Two-sided bounds for a Dirac particle in a half-screened charge

In the continuum in three dimensions (ħ = c = 1, unit mass), the radial Dirac equations are G′ + κG/r = (1 + E − V)F and F′ − κF/r = (1 − E + V)G, with V = −0.4(1 + e^(−r))/r. The less singular solution is taken at r = 0. Bound the lowest level above −1 for κ = −1 (1s1/2), κ = −2 (2p3/2) and κ = 1 (2p1/2). Errors are relative to the binding energy 1 − E.

Bounds are rounded outwards (lower ones down, upper ones up). Errors come from the printed numbers.

Eliminating F shows that Q = ∫[(G′ + κG/r)²/(1 + E − V) + (1 − E + V)G²] dr vanishes on an eigenfunction. Its denominator is positive for E > −1, as V ≤ 0. Completing the square with any guess y(r) for −F/G gives Q ≥ ∫(1 + y²)(L − E)G² dr, where L = V + (1 − y² + y′ − 2κy/r)/(1 + y²). So E ≥ inf L. Since Q falls as E rises, any G with Q < 0 at a trial energy under 1 puts a level below it (Talman's minimax). Averages are taken in G². From a simple start, and with coefficients from convex optimization, each step adds the term that does best and can be rounded and proved in interval arithmetic, with near ties going to the shorter formula. A few of the others, picked by rank, are compared with it, using unrounded and uncertified optima. The tables give L at a few radii, the lower bound's error, and the time to round and prove it. Errors are measured from the middle of a validated node count's interval.

Take κ = −1 (1s1/2). As V ≥ −0.8/r, E ≥ √(1 − 0.8²) ≥ 0.600 (126%).
1. With y = 0.5, L = V + (0.75 + 1/r)/1.25 ≥ 0.6, tightest at r = ∞.
2. Adding 1/(2 + r) removes 99% of the error. That gain would be 99% as large with e^(−0.5r) and 33% with r/√(0.04 + r²). With y = 0.274 + 0.463/(2 + r), y′ + 2y/r = 0.548/r + 0.463(4 + r)/(r(2 + r)²) and L ≥ 0.822, tightest at r ≈ 2.6.
3. Adding r/√(4 + r²) removes 71% of the error. That gain would be 96% as large with r e^(−2r) and 37% with r/(25 + r²). With y = 0.34 + 0.321/(2 + r) − 0.04405r/√(4 + r²), y′ + 2y/r = 0.68/r + 0.321(4 + r)/(r(2 + r)²) − 0.0881(6 + r²)/(4 + r²)^(3/2) and L ≥ 0.82298, tightest at r ≈ 0.55 and 4.0.
4. Adding r/(25 + r²) removes 78% of the error. That gain would be 94% as large with e^(−0.5r) and 61% with r/√(0.25 + r²). With y = 0.34 + 0.32024/(2 + r) − 0.0375r/√(4 + r²) − 0.0657r/(25 + r²), y′ + 2y/r = 0.68/r + 0.32024(4 + r)/(r(2 + r)²) − 0.075(6 + r²)/(4 + r²)^(3/2) − 0.0657(75 + r²)/(25 + r²)² and L ≥ 0.823301, tightest at r ≈ 0.15, 1.0 and 2.9.
A node count gives 0.8233896 < E < 0.8233897.
step | L(0.2) | L(0.65) | L(1.5) | L(3) | L(6) | error | time
1 | 0.963 | 0.894 | 0.807 | 0.727 | 0.667 | 126% | 10 ms
2 | 0.8286 | 0.8225 | 0.8230 | 0.8222 | 0.8279 | 0.79% | 0.1 s
3 | 0.82355 | 0.82300 | 0.82362 | 0.82325 | 0.82381 | 0.23% | 0.2 s
4 | 0.823330 | 0.823383 | 0.823347 | 0.823306 | 0.824380 | 0.050% | 0.4 s
G = r e^(−0.83r) has ⟨V⟩ = −1019987/2211125 ≈ −0.46130 and ⟨0.83²/(1.847 − V)⟩ ≈ 0.30819, whose sum is below −0.153, so E ≤ 0.847 (13%). G = r^0.59 e^(−0.593r) has ⟨V⟩ ≈ −0.59742079 and ⟨(0.41/r + 0.593)²/(1.823425 − V)⟩ ≈ 0.42084561, whose sum is below −0.176575, so E ≤ 0.823425 (0.020%). The Schrödinger equation gives about 0.8669, rest mass included, which these bounds exclude even without the node count.

Take κ = −2 (2p3/2). As V ≥ −0.8/r, E ≥ √(1 − (0.8/2)²) ≥ 0.9165 (306%).
1. With y = 0.209 − 0.107r/√(4 + r²), y′ + 4y/r = 0.836/r − 0.428(5 + r²)/(4 + r²)^(3/2) and L ≥ 0.97934, tightest at r ≈ 9.2.
2. Adding r/(400 + r²) removes 77% of the error. That gain would be 99.9% as large with r e^(−0.05r). With y = 0.2088 − 0.1088r/√(4 + r²) + 0.0807r/(400 + r²), y′ + 4y/r = 0.8352/r − 0.4352(5 + r²)/(4 + r²)^(3/2) + 0.0807(2000 + 3r²)/(400 + r²)² and L ≥ 0.979427, tightest at r ≈ 7.1 and 21.
A node count gives 0.97945276 < E < 0.97945277.
step | L(3) | L(6.6) | L(11) | L(18) | L(30) | error | time
1 | 0.98034 | 0.97943 | 0.97936 | 0.97942 | 0.97945 | 0.55% | 0.1 s
2 | 0.979473 | 0.979429 | 0.979452 | 0.979432 | 0.979465 | 0.13% | 0.2 s
G = r² e^(−0.21r) has ⟨V⟩ ≈ −0.04232143 and ⟨0.21²/(1.979495 − V)⟩ ≈ 0.02181556, whose sum is below −0.020505, so E ≤ 0.979495 (0.21%). G = r^1.85 e^(−0.195r) has ⟨V⟩ ≈ −0.042544729 and ⟨(0.15/r + 0.195)²/(1.9794554 − V)⟩ ≈ 0.022000078, whose sum is below −0.0205446, so E ≤ 0.9794554 (0.013%).

Take κ = 1 (2p1/2).
1. With y = −1.43 + 1.539r/(1 + r), y′ − 2y/r = 2.86/r − 1.539(1 + 2r)/(1 + r)² and L ≥ 0.9764, tightest at r ≈ 5.6 and ∞.
2. Adding r/(5 + r) removes 80% of the error. That gain would be 93% as large with 1/(10 + r). With y = −1.6 + 1.772r/(1 + r) − 0.066r/(5 + r), y′ − 2y/r = 3.2/r − 1.772(1 + 2r)/(1 + r)² + 0.066(5 + 2r)/(5 + r)² and L ≥ 0.97757, tightest at r ≈ 3.0 and 8.3.
3. Adding r/√(1 + r²) removes 82% of the error. That gain would be 78% as large with 1/(0.5 + r). With y = −1.823 + 1.714r/(1 + r) − 0.0501r/(5 + r) + 0.26497r/√(1 + r²), y′ − 2y/r = 3.646/r − 1.714(1 + 2r)/(1 + r)² + 0.0501(5 + 2r)/(5 + r)² − 0.26497(1 + 2r²)/(1 + r²)^(3/2) and L ≥ 0.977805, tightest at r ≈ 1.9, 8.1 and 53.
A node count gives 0.9778565 < E < 0.9778566.
step | L(2) | L(5.6) | L(10) | L(16) | L(30) | error | time
1 | 0.9866 | 0.9764 | 0.9770 | 0.9773 | 0.9773 | 6.6% | 0.1 s
2 | 0.97842 | 0.97760 | 0.97759 | 0.97759 | 0.97760 | 1.3% | 0.2 s
3 | 0.977815 | 0.977859 | 0.977813 | 0.977827 | 0.977812 | 0.23% | 0.6 s
G = r² e^(−0.23r) has ⟨V⟩ ≈ −0.0464533 and ⟨(3/r − 0.23)²/(1.97843 − V)⟩ ≈ 0.0248820, whose sum is below −0.02157, so E ≤ 0.97843 (2.6%). G = r^1.49 e^(−0.179r) has ⟨V⟩ ≈ −0.0489579 and ⟨(2.49/r − 0.179)²/(1.97801 − V)⟩ ≈ 0.0269590, whose sum is below −0.02199, so E ≤ 0.97801 (0.69%).

Without the node counts, the best bounds above put E(−2) − E(−1) between 0.15600 and 0.15616, and E(1) − E(−2) between −0.00166 and −0.00141, which fixes the sign of this spin–orbit splitting.